Two electrons on a 3-sphere, between two solvable couplings

Two electrons on the surface of a 3-sphere in ℝ⁴ have H = −½(∇₁² + ∇₂²) + V, with V = 30/r along the chord r, for unit radius. For a radius of 30 bohr the energy is E/900 hartree. E is the lowest level of symmetry ³D°, whose states are functions of r times (x₁y₂ − x₂y₁)(z₁ + z₂) + (x₁z₂ − x₂z₁)(y₁ + y₂).

Bounds are rounded outwards (lower ones down, upper ones up), and λ's fraction of the way between the solvable couplings is rounded down. Relative errors come from the printed numbers.

Write the state as f(r) times the free state with orbital momenta 1 and 2. On f, H = 11/2 + K + V, and means ⟨…⟩ have the weight r⁴(4 − r²)^(5/2) on [0, 2]. Here Krᵏ = ¼k(k + 10) rᵏ − k(k + 3) rᵏ⁻². With V = λ/r and ε = E − 11/2, f = Σcₖrᵏ needs k(k + 3)cₖ = λcₖ₋₁ + [¼(k − 2)(k + 8) − ε]cₖ₋₂, with c₀ = 1.

To end at degree 5 the series needs ε = 75/4, and then c₁ = (1/4)λ, c₂ = −15/8 + (1/40)λ², c₃ = −(47/144)λ + (1/720)λ³, c₄ = 765/896 − (929/40320)λ² + (1/20160)λ⁴, c₅ = (3397/35840)λ − (1433/1612800)λ³ + (1/806400)λ⁵ and c₆ = −1615/21504 + (13175/3483648)λ² − (259/12441600)λ⁴ + (1/43545600)λ⁶. The largest zero of c₆, λ ≈ 25.82466, gives the nodeless ground state f ≈ 1 + 6.456r + 14.80r² + 15.49r³ + 7.550r⁴ + 1.389r⁵.

To end at degree 6 the series needs ε = 24, and then c₁ = (1/4)λ, c₂ = −12/5 + (1/40)λ², c₃ = −(617/1440)λ + (1/720)λ³, c₄ = 54/35 − (253/8064)λ² + (1/20160)λ⁴, c₅ = (102797/537600)λ − (2063/1612800)λ³ + (1/806400)λ⁵, c₆ = −2/7 + (814391/87091200)λ² − (409/12441600)λ⁴ + (1/43545600)λ⁶ and c₇ = −(924379/50176000)λ + (2798503/12192768000)λ³ − (7/12441600)λ⁵ + (1/3048192000)λ⁷. The largest zero of c₇, λ ≈ 33.88704, gives likewise f ≈ 1 + 8.472r + 26.31r² + 39.53r³ + 30.93r⁴ + 12.12r⁵ + 1.877r⁶.

ε(λ) is concave, being a minimum of linear functions, and λ = 30 lies at least 0.51787 of the way from 25.82466 to 33.88704, so ε ≥ 75/4 + 0.51787 × 21/4 ≥ 21.468. The two exact states, used as trial states, give the tangents 75/4 + 4.17534 × 0.660665 ≤ 21.509 and 24 − 3.88704 × 0.642721 ≤ 21.502, whose slopes are their means of 1/r.

At λ = 30 itself, take ε = 21.43, the best from a scan, and stop at degree 6, working with exact coefficients and rounding only for display:
f ≈ 1 + 7.5r + 20.357r² + 26.145r³ + 16.794r⁴ + 4.9614r⁵ + 0.44556r⁶
(K + V − 21.43)f ≈ 0.07035r⁵ + 1.145r⁶.
Both are positive, so Barta gives ε ≥ 21.43.
With 21.92 and degree 5:
f ≈ 1 + 7.5r + 20.308r² + 25.859r³ + 16.160r⁴ + 4.2521r⁵
(K + V − 21.92)f ≈ −0.4211r⁴ − 13.48r⁵.
Their signs differ everywhere, so the mean energy is lower and ε ≤ 21.92.

⟨Krᵏ⟩ = 0 and ⟨r⟩ = μ = (8192/2079)/π ≈ 1.254254 give ⟨r²⟩ = 5/3, ⟨r³⟩ = (24/13)μ, ⟨r⁴⟩ = 10/3, ⟨r⁵⟩ = (256/65)μ, ⟨r⁶⟩ = 15/2, ⟨r⁷⟩ = (2048/221)μ and ⟨r⁸⟩ = 55/3, and so on. So Barta's unrounded f has ⟨f²⟩ ≈ 51910, mean 21.43 + 0.05685224 and variance 0.0002992. The series ends at degree 7 with one change of sign at λ ≈ 29.15, where the second level is therefore at least 119/4, and it rises with λ, so Temple subtracts 0.0002992/(119/4 − 21.48685224).

Against the estimate ε ≈ 21.48681861 from 14 powers:
method | ε | relative error
chord | ≥ 21.468 | 0.088%
series of degree 6 | ≥ 21.43 | 0.26%
Temple | ≥ 21.4868160 | 1.2×10⁻⁵%
better tangent | ≤ 21.502 | 0.071%
series of degree 5 | ≤ 21.92 | 2.0%
mean of Barta's f | ≤ 21.486853 | 0.00016%
Hence 26.9868160 ≤ E ≤ 26.986853.